Raising a lower bound with dressed operators: 3 electrons in 3 orbitals of the thioformyl radical with its C–H bond stretched to 1.90 Å

The thioformyl radical (CHS, SMILES [CH]=S), with its C–H bond stretched from 1.08 to 1.90 Å. Bond lengths in Å: C–S 1.56. We keep 3 electrons in 3 localized ROHF/6-31G* orbitals of the doublet, and freeze the other 20. Filled in the mean field: 1 = sp(C). Half filled: 2 = s(H). Empty: 3 = π*(C–S).

Let a_p and b_p remove an up and a down electron from orbital p, and E_pq = a_p†a_q + b_p†b_q. Then H = Σ h_pq E_pq + ½ Σ (pq|rs) (E_pq E_rs − δ_qr E_ps) is defined by these rounded integrals, with h_pq = h_qp and (pq|rs) = (qp|rs) = (rs|pq). Any others are set to zero. That can drop small repulsion integrals. With that and the rounding, this H is only a model of the active space. Energies are in millihartree.
h11 = −1531, h22 = −1047, h33 = −1023, h12 = 5, h13 = 51, h23 = 32
(11|11) = 626, (11|22) = 331, (11|33) = 484, (22|22) = 556, (22|33) = 291, (33|33) = 493
(12|12) = 43, (13|13) = 69, (23|23) = 38
(11|12) = −70, (11|13) = −25, (11|23) = −23, (22|12) = 65, (22|13) = −10, (22|23) = 86, (33|12) = −47, (33|13) = −24, (33|23) = −32
(12|13) = −14, (12|23) = 32, (13|23) = −13

E₀ is the lowest energy of this finite-basis H for 3 electrons with total spin 1/2. ⟨H⟩ is linear in the moments γ_pq = ⟨E_pq⟩ and Γ(pq|rs) = ⟨E_pq E_rs⟩ − δ_qr γ_ps, the spin-free one- and two-electron reduced density matrices (RDMs). As H is real, we can take the state to be real, with γ_pq = γ_qp and Γ(pq|rs) = Γ(rs|pq) = Γ(qp|sr). Minimizing ⟨H⟩ over all values of the moments that meet a chosen set of necessary conditions is a semidefinite program, and gives a lower bound (the variational 2-RDM method, or bootstrap).

Our operators are the excitations E_pq, the triplet excitations M_pq = √6 b_p†a_q, the singlet pairs S_pq = b_q a_p + b_p a_q, the triplet pairs T_pq = √6 a_q a_p, the hole pairs S† and T†, and c_p = √2 a_p and c†. The square roots only clear fractions. Averaging a state over all directions of its spin leaves γ and Γ unchanged, so we always do so, for trial states too. Then γ and Γ determine the averages of our operators' products. Normal ordering gives
⟨E_pq†E_rs⟩ = δ_pr γ_qs + Γ(qp|rs)
⟨M_pq†M_rs⟩ = 3δ_pr γ_qs − Γ(qp|rs) − 2Γ(qs|rp)
⟨S_pq†S_rs⟩ = Γ(pr|qs) + Γ(ps|qr)
⟨T_pq†T_rs⟩ = Γ(pr|qs) − Γ(ps|qr)
⟨c_p†c_q⟩ = γ_pq
For holes, add 2δ_pq w_rs + 2δ_rs w_pq − δ_ps w_rq − δ_rq w_ps to each Γ(pq|rs), where w = δ − γ.

The N-representability conditions that we impose are:
- Sum rules, two for the number of electrons and one for the total spin: Σ γ_pp = 3, Σ_r Γ(pq|rr) = 2γ_pq and Σ Γ(pq|qp) = 0.
- Box bounds: 0 ≤ γ_pp ≤ 2, 0 ≤ Γ(pp|qq) ≤ 4, and any other γ is within ±1 and Γ within ±2.
- ⟨A†A⟩ ≥ 0 for each single operator A above.
- The square O†O has ⟨O†O⟩ ≥ 0 for every real combination O of the operators in a chosen basis, so that their moment matrix ⟨A†B⟩ is positive semidefinite. It has a block for each type of operator, and the constant 1 counts as type E. Complete blocks give the P (S, T), Q (S†, T†) and G (E, M) conditions.

This H is small enough to diagonalize, so we do that first. To make a trial state, we take the main kets of the exact lowest state, and optimize and round their amplitudes. This trial state, which we don't normalize, gives an upper bound. In its kets, pq creates the singlet pair a_p†b_q† + a_q†b_p†, pp creates a_p†b_p†, and a lone p creates a_p†.
ψ = 200|11 2⟩ − 27|12 3⟩ − 19|33 2⟩ − 14|11 3⟩ − 13|13 2⟩ − 10|22 1⟩ − 4|33 1⟩ − 3|22 3⟩
Its energy is U ≈ −2877.346, and its correlation energy, counted from its first ket, is 13.3. The orbitals hold 1.95, 1.00 and 0.05 electrons. By the gap we mean U minus the lower bound, and by a gain or loss a rise or fall of the lower bound. We also solve with complete blocks beforehand, and use that bound and E₀ to judge our progress and decide when to stop.

We start with an empty basis. The bound is then −4920.

The solver's cost grows with the size of the moment matrix, so here we add dressed operators: fixed combinations of up to 4 terms, each of which takes only one row. To find candidates, we take the matrix that each block would have if it were complete, as 1 − θ times its value at the minimizer plus θ times its value in ψ. We search it for small submatrices with a negative eigenvalue, and round the lowest eigenvectors of the most promising. There are three ways to use each: imposing only its own square, adding it to the basis as one operator, so that it can mix with the others in its block, and adding each of its terms separately. Each way includes the one before. At each step we try each candidate as one operator, and keep the one that gains most. Afterwards we compare the three ways for the winner and a random sample of the others. Choices are made before rounding, and ties or very near ties are broken arbitrarily. Gains, losses and computed bounds follow from the rounded gaps, so a very small gain or loss shows as zero. Moments, matrix entries, weights and other diagnostics are each rounded from unrounded values, so they can disagree in the last digits, or show as zero when small. Numbers are computed in floating point unless they are called proved. Proved bounds are rounded outwards, and the windows between them come from the printed numbers, as do percentages. By the minimizer we mean the optimal moments, taken near their analytic centre if they aren't unique.

The dual solution is a certificate: it writes ⟨H⟩ as the bound plus nonnegative terms, such as weighted squares. A term's slack is its value in ψ, so the slacks add up to the gap and show where the bound, or ψ, falls short. In a tight certificate, an operator's square can therefore have a large weight only if the operator nearly annihilates ψ. A certificate's split into squares isn't unique, so squares that we quote in different places can come from different splits.

Step 1. The gap is 2043. We try 25 candidates, and show 5.
Terms with most slack, taking at most one from each block: 210(2 + Γ(22|23)) has 418; 175(2 + Γ(12|22)) has 359; 95(2 − Γ(11|12)) has 185.
The off-diagonal moments that lower the minimizer's energy most, relative to ψ, are Γ(22|23) = −2 (−0.01 in ψ; coefficient 172 in ⟨H⟩, counting every term with this moment), Γ(11|12) = 2 (0.06 in ψ; coefficient −140 in ⟨H⟩), Γ(12|22) = −2 (0.05 in ψ; coefficient 130 in ⟨H⟩) and Γ(12|33) = 2 (0.02 in ψ; coefficient −94 in ⟨H⟩).
The minimizer has Γ(23|33) = 2 (−0.01 in ψ; coefficient −64 in ⟨H⟩) and Γ(13|33) = −2 (0.00 in ψ; coefficient −48 in ⟨H⟩). For A = E33, B = E32 and C = E31,
⟨A†A⟩ = γ33 + Γ(33|33) = 0
⟨A†B⟩ = γ23 + Γ(23|33) = 3, ⟨B†B⟩ = γ22 + Γ(23|32) = 1
⟨A†C⟩ = γ13 + Γ(13|33) = −3, ⟨B†C⟩ = γ12 + Γ(13|32) = 3, ⟨C†C⟩ = γ11 + Γ(13|31) = 2
So O = A − 0.9B + 0.8C has ⟨O†O⟩ = −12, against 2.2 in ψ.
θ | O | ⟨O†O⟩ | in ψ | gain from its square | as one operator | as separate terms
0 | E33 − 0.9 E32 + 0.8 E31 | −12 | 2.2 | 46 | 46 | 111
0.7 | E12 − E13 − 0.8 E33 | −12 | 0.1 | 92 | 92 | 266
0 | S11† − S13† | −12 | <0.1 | 6 | 6 | 6
0.7 | S22† + 0.9 S12† + 0.7 S23† | −22 | 0.4 | 769 | 769 | 950
0 | c1† + 0.6 c2† | −0.84 | 0.33 | 125 | 125 | 155
We keep S22† + 0.9 S12† + 0.7 S23†. Since S12† puts an electron into the nearly full sp(C), it nearly annihilates ψ, and its square averages to only 0.049 there.

Step 2. The gap is 1274. We try 29 candidates, and show 5.
Terms with most slack: 84(2 + Γ(22|23)) has 168; 64(2 + Γ(12|32)) has 128.
Off the diagonal, the energy is lowered most by Γ(22|23) = −2 (−0.01 in ψ; coefficient 172 in ⟨H⟩), Γ(11|12) = 2 (0.06 in ψ; coefficient −140 in ⟨H⟩) and Γ(12|22) = −2 (0.05 in ψ; coefficient 130 in ⟨H⟩).
The minimizer has Γ(11|12) = 2 (0.06 in ψ; coefficient −140 in ⟨H⟩), γ12 = −1 (0.07 in ψ; coefficient 10 in ⟨H⟩), γ11 = 2, γ22 = 1, Γ(11|11) = 2, Γ(11|22) = 2 and Γ(12|21) = −1. For O = M11 + M12,
⟨O†O⟩ = [3γ11 − 3Γ(11|11)] + [3γ22 − 2Γ(11|22) − Γ(12|21)] + 2[3γ12 − 3Γ(11|12)] = 0.00 + 0.00 − 18.00 = −18.00, against 0.2 in ψ.
θ | O | ⟨O†O⟩ | in ψ | gain from its square | as one operator | as separate terms
0.7 | E13 − E23 + E33 | −12 | 0.2 | 124 | 124 | 175
0 | M11 + M12 | −18 | 0.2 | 133 | 133 | 133
0 | S13 + S22 + S33 + 0.8 S11 | −41 | 1.9 | 454 | 454 | 577
0.7 | S13 + S22 + S33 + 0.5 S11 | −35 | 0.6 | 385 | 385 | 577
0 | T12† + 0.6 T23† | −2.9 | 0.83 | 58 | 58 | 80
We keep S13 + S22 + S33 + 0.8 S11. Since S33 takes an electron from the nearly empty π*(C–S), it nearly annihilates ψ, and its square averages to only 0.036 there.

Step 3. The gap is 820. We try 23 candidates, and show 5.
Slack in each block or other part of the certificate, leaving out any that rounds to zero: box bounds 751, single operators 12, S 26, S† 31.
Off the diagonal, the energy is lowered most by Γ(22|23) = −2 (−0.01 in ψ; coefficient 172 in ⟨H⟩), Γ(11|12) = 2 (0.06 in ψ; coefficient −140 in ⟨H⟩) and Γ(12|22) = −2 (0.05 in ψ; coefficient 130 in ⟨H⟩).
The minimizer has γ13 = 1 (0.00 in ψ; coefficient 102 in ⟨H⟩) and Γ(12|23) = 2 (−0.22 in ψ; coefficient 64 in ⟨H⟩). For A = T12† and B = T23†,
⟨A†A⟩ = 6 − 3γ11 − 3γ22 + Γ(11|22) − Γ(12|21) = 0
⟨A†B⟩ = 3γ13 + Γ(12|23) − Γ(13|22) = 3, ⟨B†B⟩ = 6 − 3γ22 − 3γ33 + Γ(22|33) − Γ(23|32) = 3
So O = A − 0.6B has ⟨O†O⟩ = −2.5, against 1.3 in ψ.
θ | O | ⟨O†O⟩ | in ψ | gain from its square | as one operator | as separate terms
0 | E22 + E23 | −5.0 | 0.87 | 160 | 160 | 184
0 | S11† + 0.9 S33† − 0.7 S12† − 0.6 S23† | −28 | 2.5 | 197 | 236 | 411
0.7 | T12† + T13† | −2.0 | 0.14 | 18 | 18 | 18
0 | T12† − 0.6 T23† | −2.5 | 1.3 | 10 | 10 | 19
0.7 | c1† − 0.3 c2† + 0.2 c3† | −0.92 | 0.24 | 35 | 35 | 39
We keep S11† + 0.9 S33† − 0.7 S12† − 0.6 S23†.

Step 4. The gap is 584. We try 25 candidates, and show 6.
Terms with most slack: 138(1 + γ23) has 127; 29(2 − Γ(12|23)) has 64.
Off the diagonal, the energy is lowered most by Γ(22|23) = −2 (−0.01 in ψ; coefficient 172 in ⟨H⟩), Γ(11|12) = 1.72 (0.06 in ψ; coefficient −140 in ⟨H⟩) and Γ(12|22) = −1.09 (0.05 in ψ; coefficient 130 in ⟨H⟩).
The minimizer has γ23 = −1 (−0.08 in ψ; coefficient 64 in ⟨H⟩), γ13 = 1 (0.00 in ψ; coefficient 102 in ⟨H⟩), γ11 = 2, γ12 = −0.68, γ22 = 1 and γ33 = 0. For O = c3 + 0.5 c2 − 0.2 c1,
⟨O†O⟩ = γ33 + 0.25γ22 + 0.04γ11 + γ23 − 0.4γ13 − 0.2γ12 = 0.00 + 0.25 + 0.08 − 1.00 − 0.40 + 0.14 = −0.93, against 0.28 in ψ.
θ | O | ⟨O†O⟩ | in ψ | gain from its square | as one operator | as separate terms
0.7 | E23 + 0.9 E22 − 0.8 E13 − 0.5 E11 | −14 | 0.1 | 133 | 133 | 200
0 | M11 − M13 | −18 | 0.2 | 32 | 32 | 32
0 | S13 − 0.9 S12 − 0.8 S33 + 0.5 S11 | −23 | 2.2 | 44 | 47 | 151
0 | c3 + 0.6 c2 | −0.84 | 0.31 | 89 | 89 | 97
0 | c3 + 0.5 c2 − 0.2 c1 | −0.93 | 0.28 | 65 | 65 | 103
0.7 | c3 + 0.3 c2 − 0.1 c1 | −0.65 | 0.10 | 47 | 47 | 103
We keep E23 + 0.9 E22 − 0.8 E13 − 0.5 E11. To see why E22 and E11 go together, note that E22|11 2⟩ = 0.5 E11|11 2⟩. So this ket of ψ is annihilated by E22 − 0.5 E11. Its square averages to 0.026 in ψ, against 1.0 for E22 alone.

Step 5. The gap is 451. We try 24 candidates, and show 6.
Slack by part: box bounds 366, single operators 12, E 1, S 21, S† 51.
The minimizer has γ13 = 1 (0.00 in ψ; coefficient 102 in ⟨H⟩) and Γ(12|23) = 2 (−0.22 in ψ; coefficient 64 in ⟨H⟩). For A = T12† and B = T23†,
⟨A†A⟩ = 6 − 3γ11 − 3γ22 + Γ(11|22) − Γ(12|21) = 0
⟨A†B⟩ = 3γ13 + Γ(12|23) − Γ(13|22) = 5.88, ⟨B†B⟩ = 6 − 3γ22 − 3γ33 + Γ(22|33) − Γ(23|32) = 3
So O = A − 0.8B has ⟨O†O⟩ = −7.5, against 2.2 in ψ.
θ | O | ⟨O†O⟩ | in ψ | gain from its square | as one operator | as separate terms
0 | E23 − 0.9 E21 + 0.6 E31 | −8.4 | 1.9 | 62 | 85 | 121
0 | E12 − E13 | −2.0 | 0.08 | 28 | 30 | 146
0.7 | S22 + 0.6 S12 + 0.6 S13 + 0.6 S33 | −12 | 0.5 | 7 | 11 | 146
0 | T13 + T23 | −8.0 | 0.16 | 23 | 23 | 23
0 | T12† − 0.8 T23† | −7.5 | 2.2 | 40 | 40 | 65
0 | c3 + 0.6 c2 | −0.84 | 0.31 | 57 | 57 | 76
We keep E23 − 0.9 E21 + 0.6 E31.

Step 6. The gap is 366. We try 25 candidates, and show 5.
Terms with most slack: 114(1 + γ23) has 104; 21(2 + Γ(12|12)) has 41.
Off the diagonal, the energy is lowered most by Γ(11|12) = 2 (0.06 in ψ; coefficient −140 in ⟨H⟩), Γ(12|22) = −2 (0.05 in ψ; coefficient 130 in ⟨H⟩) and Γ(13|33) = 2 (0.00 in ψ; coefficient −48 in ⟨H⟩).
The minimizer has Γ(12|31) = 2 (0.08 in ψ; coefficient −28 in ⟨H⟩) and Γ(11|23) = −2 (−0.15 in ψ; coefficient −46 in ⟨H⟩). For A = T12†, B = T13† and C = T23†,
⟨A†A⟩ = 6 − 3γ11 − 3γ22 + Γ(11|22) − Γ(12|21) = 0
⟨A†B⟩ = −3γ23 + Γ(11|23) − Γ(12|31) = −1, ⟨B†B⟩ = 6 − 3γ11 − 3γ33 + Γ(11|33) − Γ(13|31) = 0
⟨A†C⟩ = 3γ13 + Γ(12|23) − Γ(13|22) = 1.63, ⟨B†C⟩ = −3γ12 + Γ(12|33) − Γ(13|32) = 0.13, ⟨C†C⟩ = 6 − 3γ22 − 3γ33 + Γ(22|33) − Γ(23|32) = 3
So O = A + 0.8B − 0.4C has ⟨O†O⟩ = −2.5, against 0.85 in ψ.
θ | O | ⟨O†O⟩ | in ψ | gain from its square | as one operator | as separate terms
0.7 | S11† − 0.9 S12† + 0.4 S23† | −14 | 0.4 | 15 | 21 | 105
0 | S11† + S22† | −8.0 | 0.06 | 47 | 63 | 68
0 | T12† + 0.8 T13† − 0.4 T23† | −2.5 | 0.85 | 7 | 7 | 19
0 | c3 + 0.6 c2 | −0.84 | 0.31 | 66 | 66 | 75
0.7 | c1† − 0.2 c2† | −0.36 | 0.11 | 9 | 9 | 10
We keep c3 + 0.6 c2.

Step 7. The gap is 300. We try 26 candidates, and show 6.
The minimizer has Γ(12|13) = −2 (0.01 in ψ; coefficient −28 in ⟨H⟩) and Γ(11|12) = 2 (0.06 in ψ; coefficient −140 in ⟨H⟩). For A = M12, B = M11, C = M31 and D = M33,
⟨A†A⟩ = 3γ22 − 2Γ(11|22) − Γ(12|21) = 0
⟨A†B⟩ = 3γ12 − 3Γ(11|12) = −9, ⟨B†B⟩ = 3γ11 − 3Γ(11|11) = 0
⟨A†C⟩ = −3Γ(12|13) = 6, ⟨B†C⟩ = −3Γ(11|13) = 6, ⟨C†C⟩ = 3γ11 − 2Γ(11|33) − Γ(13|31) = 3
⟨A†D⟩ = −Γ(12|33) − 2Γ(13|32) = 4.31, ⟨B†D⟩ = −Γ(11|33) − 2Γ(13|31) = 0, ⟨C†D⟩ = 3γ13 − 3Γ(13|33) = −8.72, ⟨D†D⟩ = 3γ33 − 3Γ(33|33) = 3
So O = A + 0.9B − 0.9C − 0.6D has ⟨O†O⟩ = −48, against 5.0 in ψ.
θ | O | ⟨O†O⟩ | in ψ | gain from its square | as one operator | as separate terms
0 | E22 + 0.9 E12 + 0.8 E21 | −10 | 2.0 | 45 | 56 | 133
0 | M12 + 0.9 M11 − 0.9 M31 − 0.6 M33 | −48 | 5.0 | 12 | 12 | 24
0 | S33 − 0.9 S13 − 0.7 S11 | −15 | 2.5 | 17 | 17 | 80
0 | S33† − 0.9 S11† − 0.9 S13† − 0.7 S23† | −32 | 4.8 | 15 | 23 | 180
0.7 | T23 − 0.4 T12 | −3.0 | 0.68 | 6 | 6 | 6
0 | c2 + 0.6 c3 + 0.5 c1 | −1.7 | 1.5 | 7 | 10 | 13
We keep E22 + 0.9 E12 + 0.8 E21.

Step 8. The gap is 244.0. We try 29 candidates, and show 5.
Terms with most slack: the square of S12† + 0.86 S22† + 0.8 S23† − 0.32 S11† + … with weight 49 has 33; 15(2 − Γ(12|31)) has 28; the square of S13 + S22 + S33 + 0.8 S11 with weight 14 has 28.
The minimizer has Γ(13|22) = −2 (0.01 in ψ; coefficient −20 in ⟨H⟩), Γ(12|23) = 1.78 (−0.22 in ψ; coefficient 64 in ⟨H⟩), Γ(11|22) = 1.73, Γ(12|21) = −0.86, Γ(22|33) = 0 and Γ(23|32) = 0. For O = T23 − 0.7 T12,
⟨O†O⟩ = [Γ(22|33) − Γ(23|32)] + 0.49[Γ(11|22) − Γ(12|21)] − 1.4[Γ(12|23) − Γ(13|22)] = 0.00 + 1.27 − 5.29 = −4.02, against 1.8 in ψ.
θ | O | ⟨O†O⟩ | in ψ | gain from its square | as one operator | as separate terms
0.7 | E12 − 0.8 E13 − 0.4 E11 + 0.4 E21 | −8.4 | 0.73 | 49.2 | 61.2 | 161.0
0.7 | M33 + 0.9 M13 + 0.5 M31 | −23 | 2.2 | 15.6 | 15.6 | 20.1
0.7 | S11† + 0.9 S22† | −6.8 | 0.06 | 25.1 | 34.5 | 47.3
0 | T23 − 0.7 T12 | −4.0 | 1.8 | 12.7 | 12.7 | 20.8
0.7 | c1† + 0.3 c2† − 0.2 c3† | −0.87 | 0.17 | 23.5 | 23.5 | 28.2
We keep E12 − 0.8 E13 − 0.4 E11 + 0.4 E21.

Step 9. The gap is 182.8. We try 26 candidates, and show 4.
Terms with most slack: the square of S12† + 0.8 S23† + 0.78 S22† − 0.43 S11† + … with weight 39 has 32; 13(2 − Γ(13|23)) has 26.
Off the diagonal, the energy is lowered most by Γ(12|33) = 1.78 (0.02 in ψ; coefficient −94 in ⟨H⟩), Γ(23|33) = 1.96 (−0.01 in ψ; coefficient −64 in ⟨H⟩) and Γ(22|23) = −0.56 (−0.01 in ψ; coefficient 172 in ⟨H⟩).
The minimizer has Γ(12|31) = 2 (0.08 in ψ; coefficient −28 in ⟨H⟩), Γ(11|23) = −2 (−0.15 in ψ; coefficient −46 in ⟨H⟩), Γ(11|22) = 2, Γ(11|33) = 0, Γ(12|21) = −1 and Γ(13|31) = 0. For O = T13 + 0.7 T12,
⟨O†O⟩ = [Γ(11|33) − Γ(13|31)] + 0.49[Γ(11|22) − Γ(12|21)] + 1.4[Γ(11|23) − Γ(12|31)] = 0.00 + 1.47 − 5.60 = −4.13, against 1.2 in ψ.
θ | O | ⟨O†O⟩ | in ψ | gain from its square | as one operator | as separate terms
0 | M13 + M33 + 0.9 M32 | −32 | 2.1 | 17.8 | 17.8 | 41.1
0 | M13 + 0.8 M32 | −7.7 | 1.9 | 22.3 | 22.3 | 27.9
0 | S11† + S12† | −6.7 | 0.07 | 16.9 | 31.9 | 50.8
0 | T13 + 0.7 T12 | −4.1 | 1.2 | 13.4 | 13.4 | 16.5
We keep S11† + S12†.

If a square averages to −v at the minimizer, forcing it up to zero should raise the bound by about kv²/2, where k is its stiffness. A new operator often gains more than that, since it allows other squares too. One extra solve gives the stiffness of every square: 1/k = gᵀ(∇²Φ)⁻¹g, where g is the gradient of that average with respect to the independent moments, and Φ = −μ Σ log det is the interior-point solver's barrier, summed over the blocks and scalar inequalities, at the central path's point with μ = gap/200. These estimates can be a poor guide, so we leave them out at steps where box bounds account for much of the gap.

Step 10. The gap is 150.9. We try 22 candidates, and show 5.
The minimizer has Γ(12|22) = −0.74 (0.05 in ψ; coefficient 130 in ⟨H⟩), γ11 = 2, γ12 = 0.01, γ22 = 1, Γ(11|22) = 2, Γ(12|21) = −1 and Γ(22|22) = 0. For O = S12† + S22†,
⟨O†O⟩ = [2 − γ11 − γ22 + Γ(11|22) + Γ(12|21)] + [4 − 4γ22 + 2Γ(22|22)] + 2[2Γ(12|22) − 2γ12] = 0.00 + 0.00 − 3.00 = −3.00, against 0.01 in ψ.
θ | O | ⟨O†O⟩ | in ψ | k | kv²/2 | gain from its square | as one operator | as separate terms
0.7 | E33 + 0.7 E23 − 0.6 E12 + 0.5 E32 | −7.2 | 0.38 | 0.31 | 8.0 | 1.0 | 17.9 | 54.8
0.7 | S33 + 0.8 S23 − 0.4 S12 + 0.3 S11 | −12 | 0.4 | 0.081 | 5.8 | 0.8 | 1.1 | 61.4
0 | S12† + S22† | −3.0 | 0.01 | 3.9 | 18 | 22.1 | 31.2 | 57.3
0.7 | T23 − 0.9 T13 − 0.2 T12 | −4.0 | 0.17 | 2.3 | 18 | 5.5 | 5.5 | 22.3
0.7 | c3 + 0.14 c2 + 0.08 c1 | −0.14 | 0.060 | 290 | 2.8 | 1.3 | 4.1 | 8.5
We keep S12† + S22†.

Step 11. The gap is 119.7. We try 21 candidates, and show 6.
Slack by part: box bounds 2, single operators 10, E 30, S 18, S† 54, c 6.
Terms with most slack: the square of S12† − 0.83 S33† − 0.71 S11† + 0.66 S23† + … with weight 19 has 42; the square of E23 + 0.94 E22 + 0.29 E31 − 0.21 E13 + … with weight 43 has 25.
Off the diagonal, the energy is lowered most by Γ(12|32) = −0.61 (0.00 in ψ; coefficient 64 in ⟨H⟩), Γ(22|23) = −0.21 (−0.01 in ψ; coefficient 172 in ⟨H⟩) and Γ(11|13) = 0.53 (0.00 in ψ; coefficient −50 in ⟨H⟩).
The minimizer has Γ(23|23) = −0.50 (0.00 in ψ; coefficient 38 in ⟨H⟩), γ22 = 1, γ33 = 0 and Γ(23|32) = 0. For O = E23 + 0.4 E32,
⟨O†O⟩ = [γ33 + Γ(23|32)] + 0.16[γ22 + Γ(23|32)] + 0.8Γ(23|23) = 0.00 + 0.16 − 0.40 = −0.24, against 0.21 in ψ.
θ | O | ⟨O†O⟩ | in ψ | k | kv²/2 | gain from its square | as one operator | as separate terms
0 | E13 + E23 | −2.0 | 0.06 | 2.2 | 4.4 | 2.2 | 21.4 | 26.6
0 | E23 + 0.4 E32 | −0.24 | 0.21 | 370 | 11 | 6.1 | 29.2 | 40.1
0 | M12 + 0.9 M13 − 0.9 M23 | −8.6 | 0.17 | 0.22 | 8.1 | 5.2 | 5.2 | 7.2
0 | M12 − M33 | −4.2 | 0.16 | 0.52 | 4.6 | 2.4 | 2.4 | 2.4
0.7 | S13 + 0.9 S22 + 0.8 S23 | −4.6 | 0.02 | 0.58 | 6.1 | 3.1 | 5.5 | 33.8
0.7 | c3 + 0.15 c2 − 0.1 c1 | −0.17 | 0.064 | 240 | 3.5 | 2.8 | 3.1 | 5.2
We keep E23 + 0.4 E32.

Step 12. The gap is 90.5. We try 22 candidates, and show 5.
The minimizer has γ13 = −0.62 (0.00 in ψ; coefficient 102 in ⟨H⟩), γ11 = 2 and γ33 = 0. For O = c3 + 0.3 c1,
⟨O†O⟩ = γ33 + 0.09γ11 + 0.6γ13 = 0.000 + 0.180 − 0.372 = −0.192, against 0.23 in ψ.
θ | O | ⟨O†O⟩ | in ψ | k | kv²/2 | gain from its square | as one operator | as separate terms
0 | E13 + 0.8 E22 + 0.4 E31 | −1.9 | 0.83 | 1.7 | 3.1 | 3.7 | 8.4 | 28.9
0.7 | S23 − 0.8 S33 + 0.3 S12 | −2.2 | 0.04 | 4.0 | 10 | 7.7 | 10.2 | 20.5
0 | S13† − 0.9 S11† + 0.7 S12† − 0.3 S33† | −4.4 | 0.23 | 0.43 | 4.2 | 9.2 | 21.2 | 43.2
0 | S11† + 0.2 S33† | −0.21 | 0.043 | 410 | 9.0 | 4.8 | 21.9 | 21.9
0 | c3 + 0.3 c1 | −0.19 | 0.23 | 67 | 1.2 | 1.8 | 2.2 | 4.1
We keep S11† + 0.2 S33†. Note that S11†|33 2⟩ = S33†|11 2⟩. These kets have amplitudes −19 and 200 in ψ, so they cancel in S11† + 0.095 S33†. Its square averages to 0.00095 in ψ, against 0.035 for S11† alone.

Step 13. The gap is 68.6. We try 24 candidates, and show 5.
Slack by part: box bounds 1, single operators 3, E 30, S 10, S† 25.
Off the diagonal, the energy is lowered most by Γ(23|33) = 0.87 (−0.01 in ψ; coefficient −64 in ⟨H⟩), Γ(11|13) = 0.95 (0.00 in ψ; coefficient −50 in ⟨H⟩), Γ(11|12) = 0.25 (0.06 in ψ; coefficient −140 in ⟨H⟩) and Γ(22|23) = −0.15 (−0.01 in ψ; coefficient 172 in ⟨H⟩).
The minimizer has Γ(23|33) = 0.87 (−0.01 in ψ; coefficient −64 in ⟨H⟩), γ33 = 0.02, Γ(23|32) = 0.01 and Γ(33|33) = 0. For O = E23 − E33,
⟨O†O⟩ = [γ33 + Γ(23|32)] + [γ33 + Γ(33|33)] − 2Γ(23|33) = 0.03 + 0.02 − 1.74 = −1.69, against 0.13 in ψ.
θ | O | ⟨O†O⟩ | in ψ | k | kv²/2 | gain from its square | as one operator | as separate terms
0 | E23 − E33 | −1.7 | 0.13 | 41 | 59 | 17.5 | 27.6 | 27.8
0.7 | E13 + 0.9 E33 | −2.1 | 0.07 | 1.5 | 3.3 | 3.3 | 18.8 | 53.9
0 | S33 + 0.8 S13 − 0.7 S23 | −6.6 | 0.05 | 0.45 | 10 | 13.3 | 15.2 | 31.0
0 | T12† + T13† | −1.7 | 0.14 | 10 | 14 | 10.6 | 10.6 | 10.6
0 | c1† + 0.2 c2† − 0.1 c3† | −0.062 | 0.077 | 200 | 0.4 | 0.8 | 0.8 | 1.2
We keep E23 − E33.

Step 14. The gap is 41.0. We try 17 candidates, and show 5.
Terms with most slack: the square of E23 + 0.57 E22 + 0.21 E32 + 0.12 E31 + … with weight 64 has 24; the square of S11† − 0.89 S12† + 0.85 S22† + 0.29 S33† + … with weight 17 has 7.
Off the diagonal, the energy is lowered most by Γ(22|23) = −0.24 (−0.01 in ψ; coefficient 172 in ⟨H⟩), γ13 = −0.31 (0.00 in ψ; coefficient 102 in ⟨H⟩), Γ(12|32) = −0.22 (0.00 in ψ; coefficient 64 in ⟨H⟩) and Γ(11|12) = 0.13 (0.06 in ψ; coefficient −140 in ⟨H⟩).
The minimizer has γ13 = −0.31 (0.00 in ψ; coefficient 102 in ⟨H⟩) and Γ(12|32) = −0.22 (0.00 in ψ; coefficient 64 in ⟨H⟩). For A = S13†, B = S11†, C = S12† and D = S22†,
⟨A†A⟩ = 2 − γ11 − γ33 + Γ(11|33) + Γ(13|31) = 0
⟨A†B⟩ = −2γ13 + 2Γ(11|13) = 0.55, ⟨B†B⟩ = 4 − 4γ11 + 2Γ(11|11) = 0.08
⟨A†C⟩ = −γ23 + Γ(11|23) + Γ(12|31) = 0.41, ⟨B†C⟩ = −2γ12 + 2Γ(11|12) = −0.06, ⟨C†C⟩ = 2 − γ11 − γ22 + Γ(11|22) + Γ(12|21) = 0.05
⟨A†D⟩ = 2Γ(12|32) = −0.44, ⟨B†D⟩ = 2Γ(12|12) = 0.01, ⟨C†D⟩ = −2γ12 + 2Γ(12|22) = −0.01, ⟨D†D⟩ = 4 − 4γ22 + 2Γ(22|22) = 0.09
So O = A − 0.7B − 0.5C + 0.5D has ⟨O†O⟩ = −1.6, against 0.03 in ψ.
θ | O | ⟨O†O⟩ | in ψ | k | kv²/2 | gain from its square | as one operator | as separate terms
0 | E13 + 0.9 E22 + 0.7 E23 − 0.3 E11 | −1.4 | 0.10 | 16 | 16 | 13.5 | 22.6 | 35.6
0.7 | E13 + 0.7 E23 + 0.3 E22 | −0.66 | 0.091 | 42 | 9.1 | 9.4 | 16.1 | 35.6
0 | S22 + 0.8 S13 + 0.7 S23 | −1.5 | 0.01 | 5.2 | 5.9 | 6.8 | 6.8 | 22.9
0 | S13† − 0.7 S11† − 0.5 S12† + 0.5 S22† | −1.6 | 0.03 | 4.1 | 5.2 | 9.4 | 29.6 | 29.6
0 | T23 − 0.6 T13 − 0.3 T12 | −0.57 | 0.35 | 44 | 7.1 | 7.3 | 7.3 | 9.4
We keep S13† − 0.7 S11† − 0.5 S12† + 0.5 S22†.

With 14 dressed operators, the bound is −2888.77 and the gap is 11.42. We stop here to keep the program small. The operators' squares alone would leave a gap of 303, and their separate terms (21 operators) would leave 1.077.
For comparison, a greedy search with up to 14 plain operators picks these, with the gap after each: S12†, S22† and S23† → 1093; S11† and S33† → 595; S13† → 327; S22 and S23 → 141.8; S12 → 73.5; S33 → 21.81; S13 → 6.40; S11 → 0.950.

Completing every block, which gives all of P, Q and G, would leave a gap of 0.534. Adding the T1 and T2 conditions as well, ⟨O†O + OO†⟩ ≥ 0 for every cubic O, would leave 0.006.

The sum-of-squares certificate for the conditions that we chose, rounded to rational numbers and verified in exact arithmetic, proves E₀ ≥ −2888.77. These are some of its main squares:
weight | operator | slack
145 | S13† − 0.13 S12† + 0.1 S22† + 0.05 S23† + … | 0.7
112 | E23 + 0.47 E22 − 0.28 E33 − 0.19 E13 + … | 7.1
81 | S11† − 0.64 S12† − 0.17 S23† + 0.17 S33† + … | 1.5
54 | S12† + 0.81 S11† + 0.36 S22† + 0.18 S23† + … | 0.2
36 | S22† + 0.96 S12† + 0.1 S23† + 0.03 S11† + … | 0.3
Note that S13†|22 1⟩ = S23†|11 2⟩. These kets have amplitudes −10 and 200 in ψ, so they cancel in S13† + 0.05 S23†. Its square averages to 0.000026 in ψ, against 0.0026 for S13† alone.

With the trial state, we have proved −2888.77 ≤ E₀ ≤ −2877.34, a window of 11.43, or 86% of ψ's correlation energy. Our earlier diagonalization gave E₀ ≈ −2877.35, so the lower bound is off by 11.42 and the upper by 0.01.